Delsarte–Yudin and Cohn–Woo three-point bounds for 37 axes on ℝP⁶ with the long-range repulsion −r

N = 37 undirected axes in ℝ⁷ act as classical particles. Two at an angle θ have the distance r = sin θ. The energy E sums −r over all 666 pairs, and E₀ is its minimum.

Bounds are rounded outwards (lower ones down, upper ones up). The percentages that pairs and triples leave or close come from the printed bounds.

With t = cos²θ, a pair has f(t) = −(1 − t)^(1/2). The zonal polynomials of ℝP⁶ are P₁ = (7t − 1)/6, P₂ = (33t² − 18t + 1)/16, P₃ = (143t³ − 143t² + 33t − 1)/32, P₄ = (4199t⁴ − 6188t³ + 2730t² − 364t + 7)/384, … By the addition theorem, each structure factor S_k = 1 + (2/37) Σ_pairs P_k(t) is a sum of squares. For h = Σ c_k P_k,
E = 684.5 c₀ − 18.5 h(1) + Σ_pairs (f − h) + 18.5 Σ_(k≥1) c_k S_k,
so E₀ ≥ 684.5 c₀ − 18.5 h(1) if h ≤ f and c₁, c₂, … ≥ 0.

Where should h touch f? The uniform moments are ⟨t^j⟩ = 1/7, 1/21, 5/231, … If S₁ to S_m vanished, a particle's 36 partners would have Σ t^j = 37⟨t^j⟩ − 1 = 30/7, 16/21, −46/231, … up to j = m. Rule m, the Gauss or Radau quadrature for these sums, puts w partners at each root t of a polynomial. As f's derivatives are nonnegative, its Hermite interpolant there is an h ≤ f. Each has c_k ≥ 0, and proves E₀ ≥ 18.5 Σ w f. The last column is the rule's own 1 + Σ w P_(m+1)(t), which no real configuration can make negative. All entries are calculated from the unrounded t and w.
m | polynomial | t (w) | f(t) | lower bound | S_(m+1)
1 | 42t − 5 | 0.119 (36) | −0.9386 | −625.102 | −0.52
2 | t(45t − 8) | 0 (11.89), 0.178 (24.11) | −1.000, −0.9068 | −624.4188 | 1.5
At m = 3, 297t² + 342t − 47 has a root outside (0, 1). Rule 2 has S₄ = 1.1, S₅ = 0.64, S₆ = 1.3, S₇ = 0.81, S₈ = 1.0, and nothing negative up to k = 14, so by duality those degrees add nothing.

For an explicit h of degree 2, round the nodes to 0, 0.18, 0.18 (doubled where h is tangent). Calculated unrounded and shown to 7 decimals, f's divided differences are
order 0: −1, −0.9055385, −0.9055385
order 1: 0.524786, 0.5521576
order 2: 0.1520644
h = −1 + 0.524786t + 0.1520644t(t − 0.18)
= −1 + 0.4974144t + 0.1520644t²
= −0.9216996 + 0.4974503 P₁ + 0.0737282 P₂.
Here f − h = t(t − 0.18)² f⁽³⁾(ξ)/6 ≥ 0, h(1) = −0.3505211 and E₀ ≥ −624.419.

Could real particles follow rule 2? Call its shells A, B. The polynomials ℓ_a = Σ ℓ_ak P_k that are 1 on shell a and 0 on the others are 0.1964 − 4.8214 P₁, 0.8036 + 4.8214 P₁. Sums of their products would be uniform averages, so a pair in shell c, at t, would carry 37 Σ ℓ_ak ℓ_bk P_k(t)/n_k − ℓ_a(1)δ_bc − ℓ_b(1)δ_ac triangles with the other sides a and b, where n_k = 1, 27 counts harmonics. The table uses the unrounded t and ℓ.
ab on c | Gram determinant (best signs) | count
AA on A | 1 | 5.368
AB on A | 0.822 | 5.525
BB on A | 0.644 | 18.583
AA on B | 0.822 | 2.725
AB on B | 0.644 | 9.167
BB on B | 0.617 | 13.94
The counts aren't all integers.

For three distinct particles x, y, z let u = x·y, v = x·z, p = y·z − uv and q = (1 − u²)(1 − v²). The zonal polynomials of the azimuths about x become Q₀ = 1, Q₁ = p, Q₂ = (6p² − q)/5, Q₃ = (8p³ − 3pq)/5, Q₄ = (80p⁴ − 48p²q + 3q²)/35, Q₅ = (24p⁵ − 20p³q + 3pq²)/7, … Averaged over triples, for i, j of the parity of k, M_k[i, j] = 35⟨u^i v^j Q_k⟩ + ⟨u^(i+j) (1 − u²)^k⟩ is positive semidefinite, by the same addition theorem, and the Gram determinant requires q ≥ p². A semidefinite program adds this up to total degree D, and interval arithmetic verifies its bound.
D | moments | nearest shells t (w) with w > 0.06, uncertified | lower bound | seconds
8 | 14 | 0 (11.9), 0.18 (24.1) | no gain | 0.08
12 | 33 | 0 (11.9), 0.18 (24.1) | no gain | 0.3
16 | 63 | 0 (11.9), 0.18 (24.1) | no gain | 0.4
20 | 107 | 0 (11.9), 0.18 (24.1) | no gain | 6.1

The best of 1000 numerical descents has, numerically, 9 kinds of site, with t from 6×10⁻⁶ to 0.282. Its verified energy gives −624.4188 ≤ E₀ ≤ −624.3944. Random positions average −612.98, so the correlation energy (the amount that the upper bound saves) is 11.41. Pairs alone leave 0.21% of the correlation energy. Triples close 0% of that at D = 8, 0% at D = 12, 0% at D = 16 and 0% at D = 20, leaving 0.21%.